Replacing the long-range repulsion in an 11-dot piece of the triangular lattice by a short-range lower bound

The dots, with one orbital each, lie on a triangular grid:

 1   2
   3   4   5
 6   7   8   9
  10  11

The 20 nearest-neighbour bonds are 1–2–3–4–5, 6–7–8–9, 10–11, 1–3, 2–4, 3–6, 3–7, 4–7, 4–8, 5–8, 5–9, 6–10, 7–10, 7–11 and 8–11. The Hamiltonian is H = −t Σ hᵢⱼ + U Σ nᵢ↑nᵢ↓ + Σ Vᵢⱼnᵢnⱼ, where hᵢⱼ = Σσ (c†ᵢσ cⱼσ + h.c.) hops along a bond. Here t = 1 and U = 20, so energies are in units of t. The last sum has each pair of dots once. At r spacings apart, Vᵢⱼ is 4/r rounded to 0.01.

E₀ is the lowest energy of this finite extended Hubbard model with three electrons. How much of the repulsion can a short-range model keep, while staying below it as an operator?

Bounds are rounded outwards (lower ones down, upper ones up), and the uniform repulsion W is rounded down. Errors come from the printed numbers.

Up to one-body terms the repulsion is ½Σᵢⱼ Vᵢⱼnᵢnⱼ, with Vᵢᵢ = U. Some of its rows are:
dot 1: 20.00, 4.00, 4.00, 2.31, 1.51, 2.31, 2.00, 1.51, 1.15, 1.51, 1.33
dot 2: 4.00, 20.00, 4.00, 4.00, 2.31, 2.00, 2.31, 2.00, 1.51, 1.51, 1.51
dot 3: 4.00, 4.00, 20.00, 4.00, 2.00, 4.00, 4.00, 2.31, 1.51, 2.31, 2.00
dot 4: 2.31, 4.00, 4.00, 20.00, 4.00, 2.31, 4.00, 4.00, 2.31, 2.00, 2.31
dot 6: 2.31, 2.00, 4.00, 2.31, 1.51, 20.00, 4.00, 2.00, 1.33, 4.00, 2.31
dot 7: 2.00, 2.31, 4.00, 4.00, 2.31, 4.00, 20.00, 4.00, 2.00, 4.00, 4.00

Put xᵢ = nᵢ − ρᵢ, with ρ = (0.39, 0.3, 0.25, 0.15, 0.3, 0.2, 0.25, 0.25, 0.39, 0.32, 0.2) rounded from the symmetry-averaged density of H's numerical ground state, so that Σxᵢ = 0; all eigenvalues below are on such neutral vectors. If V − W is positive semidefinite on them, dropping ½x·(V − W)x can only lower the energy. This is Onsager's argument, and it leaves the repulsion W and a one-body potential. The simpler model's ground state, tried in the full H, also gives an upper bound. A uniform on-site W can be as large as V's least eigenvalue, 14.418, whose charge pattern is (0.20, −0.18, −0.42, 0.55, −0.18, 0.25, 0.02, −0.42, 0.20, −0.26, 0.25). With W = 14.41, the dropped term's mean in H's numerical ground state is spread over V's eigenvectors as follows.

eigenvalue v | ⟨x²⟩ along it | ½(v − 14.41)⟨x²⟩
14.418 | 0.2334 | 0.001
14.632 | 0.2460 | 0.027
15.068 | 0.2514 | 0.083
15.117 | 0.2490 | 0.088
15.719 | 0.3486 | 0.228
16.496 | 0.2686 | 0.280
17.631 | 0.1899 | 0.306
18.143 | 0.2051 | 0.383
22.557 | 0.0835 | 0.340
23.502 | 0.0655 | 0.298

A small semidefinite program then chooses, for each of two ranges, a W that is positive semidefinite on neutral vectors and makes that mean nearly least, and V − W ⪰ 0 is checked exactly after rounding. The table has one entry of each symmetry class where some W isn't 0.

dot or pair | V | W on-site | W up to one bond
1 | 20.00 | 15.52 | 17.76
2 | 20.00 | 15.70 | 17.41
3 | 20.00 | 14.17 | 16.90
4 | 20.00 | 12.47 | 16.93
6 | 20.00 | 15.24 | 16.79
7 | 20.00 | 14.87 | 17.08
10 | 20.00 | 14.38 | 17.70
1–2 | 4.00 | 0 | 1.95
1–3 | 4.00 | 0 | 1.57
2–3 | 4.00 | 0 | 1.54
2–4 | 4.00 | 0 | 1.33
3–4 | 4.00 | 0 | 1.40
3–6 | 4.00 | 0 | 1.17
3–7 | 4.00 | 0 | 1.27
4–7 | 4.00 | 0 | 1.34
6–7 | 4.00 | 0 | 1.33
6–10 | 4.00 | 0 | 1.55
7–10 | 4.00 | 0 | 1.52

Each interacting model's energy is certified by Cholesky factorization in every spin sector, in about 0.04 s. The best determinant found gives −1.734, which is 0.364 above the last row's upper bound. Errors are measured from that bound, as shares of this correlation energy.

W | largest eigenvalue of V − W | dropped term's mean in H's state | Σ⟨nᵢ↑nᵢ↓⟩ in the simpler model | E₀ ≥ | E₀ ≤ | lower bound's error
none (Hartree) | 23.50 | 17.460 | 0.24 | −22.180 | 2.952 | 5517%
uniform on-site | 9.09 | 2.034 | 0.02 | −4.324 | −1.840 | 612%
on-site | 8.42 | 1.497 | 0.02 | −3.854 | −1.770 | 482%
up to one bond | 3.03 | 0.402 | 0.01 | −2.518 | −2.079 | 115%
all of V | 0.00 | 0.000 | 0.01 | −2.099 | −2.098 | –

Cutting V off in the fluctuations x, while keeping the one-body potential, isn't safe. Taking U alone or U and the bonds' Vᵢⱼ as W leaves least eigenvalues of −5.58 and −5.55 in V − W, and gives energies of about 1.687 and −1.960, both above E₀.